Lowest level of a polyomino of 17 squares with free and hard walls

· A B C D · ·
E F G H I · ·
J K L M N O P
Q · · · · · ·

In the union of these 17 unit squares, a particle has the energy ∫|∇ψ|² + ∮αψ², so that ∂ψ/∂n + αψ = 0 on the boundary. Here α = ∞ (hard, ψ = 0) along the right of Q and the bottom of Q; and α = 0 (free, or Neumann) on every other wall. Bound the lowest eigenvalue λ, in the continuum. How does λ respond to a change of one wall?

Bounds are rounded outwards (lower ones down, upper ones up). Gaps come from the printed bounds.

Along a straight run of squares, the energy per unit probability is at least the lowest level of an interval with the same length and end coefficients.

direction | runs | length | α at the ends | level ≥
along x | ABCD | 4 | 0, 0 | 0
along x | EFGHI | 5 | 0, 0 | 0
along x | JKLMNOP | 7 | 0, 0 | 0
along x | Q | 1 | 0, ∞ | 2.4674
along y | AFK, BGL, CHM, DIN | 3 | 0, 0 | 0
along y | EJQ | 3 | 0, ∞ | 0.2741
along y | O, P | 1 | 0, 0 | 0

No square's two runs are cheaper than A's, so slicing gives only λ ≥ 0.

From above, try a piecewise bilinear ψ with these corner values:

 · 11 12 14 15 15  ·  ·
 7  9 11 13 15 16  ·  ·
 5  7 10 13 15 17 18 19
 2  0  9 13 15 17 18 19
 0  0  ·  ·  ·  ·  ·  ·

Summed over A to Q, ∫|∇ψ|² = (28 + 30 + 16 + 4 + 48 + 52 + 40 + 24 + 16 + 166 + 348 + 76 + 24 + 24 + 6 + 6 + 16)/6 = 154 and ∫ψ² = (4174 + 5640 + 7318 + 8374 + 1788 + 3106 + 4990 + 7068 + 8938 + 520 + 1686 + 4594 + 7068 + 9228 + 11028 + 12324 + 16)/36 = 8155/3. So λ ≤ 66/1165 ≤ 0.05666.

Hersch's method gives each shared edge its own number p, and adds p∫ψ² over that edge to the energy on one side and −p∫ψ² on the other, which changes nothing in total. Each square then separates into intervals with these Robin coefficients at their ends (α at walls), and λ is at least the lowest square's level. The table gives each interval's two coefficients and its ground state, with rounded constants and coordinates measured within the square, and adds up the exact levels, each rounded down.

square | x ends: ground state | y ends: ground state | level ≥
A | (0, −0.082): cosh(0.290x) | (0.121, 0): cos(0.341(1−y)) | −0.0843 + 0.1162 = 0.0319
B | (0.082, −0.076): sinh(0.0152x + 0.19) | (0.033, 0): cos(0.181(1−y)) | −0.0003 + 0.0326 = 0.0323
C | (0.076, −0.042): cos(0.175x − 0.41) | (0.002, 0): cos(0.0447(1−y)) | 0.0304 + 0.0019 = 0.0323
D | (0.042, 0): cos(0.204(1−x)) | (−0.009, 0): cosh(0.0950(1−y)) | 0.0414 − 0.0091 = 0.0323
E | (0, −0.203): cosh(0.466x) | (0.273, 0): cos(0.500(1−y)) | −0.2176 + 0.2498 = 0.0322
F | (0.203, −0.141): cos(0.181x − 0.84) | (0.137, −0.121): sinh(0.0240y + 0.18) | 0.0326 − 0.0006 = 0.0320
G | (0.141, −0.095): cos(0.179x − 0.67) | (0.034, −0.033): sinh(0.0110y + 0.34) | 0.0321 − 0.0002 = 0.0319
H | (0.095, −0.058): cos(0.176x − 0.49) | (0.003, −0.002): cos(0.0315y − 0.095) | 0.0311 + 0.0009 = 0.0320
I | (0.058, 0): cos(0.239(1−x)) | (−0.033, 0.009): cosh(0.157(1−y) + 0.058) | 0.0568 − 0.0245 = 0.0323
J | (0, −0.511): cosh(0.782x) | (1.704, −0.273): sin(0.803y + 0.44) | −0.6111 + 0.6443 = 0.0332
K | (0.511, −0.21): cos(0.419x − 0.88) | (0, −0.137): cosh(0.379y) | 0.1758 − 0.1435 = 0.0323
L | (0.21, −0.117): cos(0.258x − 0.68) | (0, −0.034): cosh(0.185y) | 0.0663 − 0.0344 = 0.0319
M | (0.117, −0.073): cos(0.187x − 0.56) | (0, −0.003): cosh(0.0548y) | 0.0349 − 0.0031 = 0.0318
N | (0.073, −0.068): sin(0.00600x + 0.082) | (0, 0.033): cos(0.181y) | 0.00003 + 0.0326 = 0.03263
O | (0.068, −0.033): cos(0.180x − 0.36) | (0, 0): 1 | 0.0323
P | (0.033, 0): cos(0.181(1−x)) | (0, 0): 1 | 0.0326
Q | (0, ∞): cos(πx/2) | (∞, −1.704): sinh(1.56y) | 2.4674 − 2.4331 = 0.0343

Hence λ ≥ 0.0318, set by M. Subdividing tightens this. Each row below uses the optimal p on its grid for the lower bound, and Rayleigh–Ritz with piecewise biquadratic functions for the upper one. Graded parts grow as 1:3:5:… from both ends.

parts per side | numbers p | functions | lower | upper | gap/upper | time
1 | 23 | 86 | 0.0323 | 0.0482 | 33% | 9 ms
2 equal | 114 | 308 | 0.0356 | 0.0461 | 23% | 20 ms
4 graded | 500 | 1160 | 0.0391 | 0.0440 | 11% | 60 ms
8 graded | 2088 | 4496 | 0.0410 | 0.0431 | 4.9% | 0.2 s
16 graded | 8528 | 17696 | 0.04190 | 0.04276 | 2.0% | 1.3 s

With a single wall changed, the same two methods give these enclosures of λ, for seven of the ten walls.

wall | α | lower | upper
bottom of Q | ∞ → 0 | 0.0407 | 0.0421
right of Q | ∞ → 0 | 0.02808 | 0.02812
left of A | 0 → ∞ | 0.0867 | 0.0880
top of ABCD | 0 → ∞ | 0.1813 | 0.1819
right of DI | 0 → ∞ | 0.2074 | 0.2140
right of P | 0 → ∞ | 0.0830 | 0.0850
left of EJQ | 0 → ∞ | 0.06414 | 0.06462